A particle in a convex triangle

The vertices are A(0, 0), B(6, 2) and C(1, 3). Bound the lowest eigenvalue λ of the continuum −∇² with hard walls.

Bounds are rounded outwards (lower ones down, upper ones up), and mean energies are rounded up. Gaps come from the printed bounds.

Each side has a linear function d that vanishes on it, and a point's distance from it is d/|∇d|.

side | function | length | value at (3/2, 3/2) | length/distance
AB | d₁ = 3y − x | 2√10 | 3 | 20/3
BC | d₂ = 16 − x − 5y | √26 | 7 | 26/7
CA | d₃ = 3x − y | √10 | 3 | 10/3

The area is S = 8, the perimeter P = 14.586, and the last column adds up to Q = 13.7143. As 2d₁ + d₂ + d₃ = 16, the inradius is R ≤ 16/(2√10 + √26 + √10) ≤ 1.097. With j = 2.4048255… the first zero of J₀, the classical inequalities for convex regions give:

name | inequality | bound
Hersch | λ ≥ (π/2R)² | 2.050
Makai | λ ≥ (πP/4S)² | 2.050
Faber–Krahn | λ ≥ πj²/S | 2.271
Pólya–Szegő | λ ≤ j²Q/2S | 4.958
Pólya | λ ≤ (πP/2S)² | 8.203

Next, |∇ψ|² = (1/13)(2∂xψ − 3∂yψ)² + (1/13)(3∂xψ + 2∂yψ)². The longest chords in these directions are (8/11)×(2, −3) (between C and (27/11, 9/11)) and (16/13)×(3, 2) (between A and (48/13, 32/13)). On a chord t×v, the squared derivative along v costs at least π²/t², so λ ≥ π²(121/832 + 13/256) ≥ 1.936.

Barta's bound is the infimum of −∇²φ/φ for a positive φ. With φ = d₁ d₂^0.9 d₃^0.8 that ratio is

2.34/d₂² + 1.6/d₃² + 25.2/(d₁d₂) + 9.6/(d₁d₃) − 2.88/(d₂d₃).

Exact Bernstein coefficients on 16 triangles show it to be at least 2.12. At (1.7, 1.9), where d = (4, 4.8, 3.2), it is 2.133. This bound is below Faber–Krahn's.

Crouzeix–Raviart elements prove λ₂ ≥ 6.16, so Temple's bound is mean − variance/(6.16 − mean). The trial states are d₁d₂d₃ times a polynomial. The mean energy and variance below belong to the polynomial that is best for Temple, and Rayleigh's upper bound has its own.

degree | terms | mean | variance | Temple | Rayleigh | gap/Rayleigh | time
0 | 1 | 4.157 | 13.2 | no bound | 4.157 | – | 5 ms
1 | 3 | 3.615 | 4.357 | 1.903 | 3.604 | 47% | 6 ms
2 | 6 | 3.577 | 1.31 | 3.069 | 3.467 | 11% | 8 ms
4 | 15 | 3.4172 | 0.131 | 3.369 | 3.393 | 0.71% | 10 ms
6 | 28 | 3.3900 | 0.0051 | 3.3881 | 3.3894 | 0.038% | 20 ms
8 | 45 | 3.38937 | 0.00107 | 3.38898 | 3.38933 | 0.010% | 30 ms

Lehmann–Goerisch with 401 quintic finite-element functions gives 3.389318 ≤ λ ≤ 3.389320. At C, with 97.1°, ψ grows as r^1.85, but these polynomials as r².